A Landau-level droplet of six bosons at L = 14 with Gaussian repulsion: bounds from smaller clusters

Six bosons in the plane are restricted to one Landau level, with orbitals of angular momentum 0, 1, 2, … and total angular momentum L = 14, which leaves 90 states. A pair of relative angular momentum m (even) has the energy V_m = (9/10)^m, as for a Gaussian potential in the lowest level. Bound the least interaction energy E.

Bounds are rounded outwards (lower ones down, upper ones up), the certificate's constant down, and the first term of each S(x) up. Gaps come from the printed numbers.

The energy is Σ V_m n_m, where n_m ≥ 0 is the mean number of pairs with that m, so conditions on the n_m bound it from below. The m of the 15 pairs sum to 6/2 times the part of L that isn't in the centre of mass, so Σ m n_m ≤ 6·14/2 = 42, a mean m ≤ 14/5. The optimum, on the convex hull of V_m, is n₂ = 9 and n₄ = 6, with V₂ = 0.81 and V₄ = 0.6561, so E ≥ 9·0.81 + 6·0.6561 → 11.226.

The guiding-centre structure factor at wave number √x is a mean square. Averaged over directions, that says S(x) = 3 exp(x/2) + Σ n_m L_m(x) ≥ 0, with Laguerre's L_m. With the first term rounded up, that optimum has S(1.2) ≈ 5.47 + 9·(−0.680) + 6·(−0.546) ≈ −3.9. Imposing it at 19 points up to x = 5 gives 11.313, at n₀ = 2.4, n₂ = 4.2 and n₄ = 8.4. The rounded certificate is V_m ≥ 0.97235 − 0.075 m + 0.026 L_m(1) for m = 0, 2, …, 14, so E ≥ 15·0.97235 − 0.075·42 − 0.026·4.95 ≥ 11.306. The unrounded certificate, which isn't printed, proves the stronger 11.313.

Clusters give another bound. Let e_k(M) be the least energy of k particles with angular momentum M. Any k of the six have the same energy per pair as the whole, and a mean internal M ≤ 14(k − 1)/5, so the lower convex hull of e_k over all M ≤ 14 bounds that energy. Only M near the mean are listed, but the hull also takes in the others, bounded by diagonalization or by the hull for k − 1.
k = 3, mean M ≤ 28/5: for M = 1 to 10, e₃ ≥ 3, 2.715, 2.5725, 2.4706, 2.3484, 2.2052, 2.1562, 2.0283, 1.8906, 1.8745. The one internal state at M = 3 has (3 V₀ + 9 V₂)/4. The hull rests on M = 3 and 6, so E ≥ (15/3)·[(2/15)·2.5725 + (13/15)·2.2052] ≥ 11.270.
k = 4, mean M ≤ 42/5: for M = 4 to 13, e₄ ≥ 5.24, 5.1221, 4.9162, 4.7583, 4.5919, 4.4695, 4.3241, 4.1853, 4.032, 3.9438. The hull rests on M = 8 and 12, so E ≥ (15/6)·[(9/10)·4.5919 + (1/10)·4.032] ≥ 11.339.
k = 5, mean M ≤ 56/5: for M = 7 to 14, e₅ ≥ 8.422, 8.1974, 8.011, 7.7983, 7.645, 7.4591, 7.2719, 7.1158. The hull rests on M = 10 and 13, so E ≥ (15/10)·[(3/5)·7.7983 + (2/5)·7.2719] ≥ 11.381.

From above, the best single configuration, in the orbitals 1⁴ 5² (exponents are occupations), has n₀, n₂, …, n₁₄ ≈ 4.75, 5.64, 2.62, 1.62, 0.14, 0.25, 0, 0 and, from all its unrounded n_m, E ≤ 12.034. Diagonalization gives 3.66, 3.63, 6.35, 0.83, 0.46, 0.06, 0.0002, 7×10⁻⁷ and E ≤ 11.432.
bound | largest matrix | E ≥ | gap/11.432 | time
pairs | 1 | 11.226 | 1.8% | –
pairs and S(x) | 1 | 11.313 | 1.0% | 2 ms
k = 3 | 14 | 11.270 | 1.4% | 10 ms
k = 4 | 47 | 11.339 | 0.81% | 10 ms
k = 5 | 70 | 11.381 | 0.45% | 10 ms

For L = 11 to 16, the best of these methods, rerun at each L, put E in [12.056, 12.086], [11.817, 11.828], [11.592, 11.666], [11.381, 11.432], [11.171, 11.193], [10.960, 10.992]. So it falls strictly on reaching L = 12, 13, 14, 15 and 16, where the lowest state can't be a centre-of-mass excitation.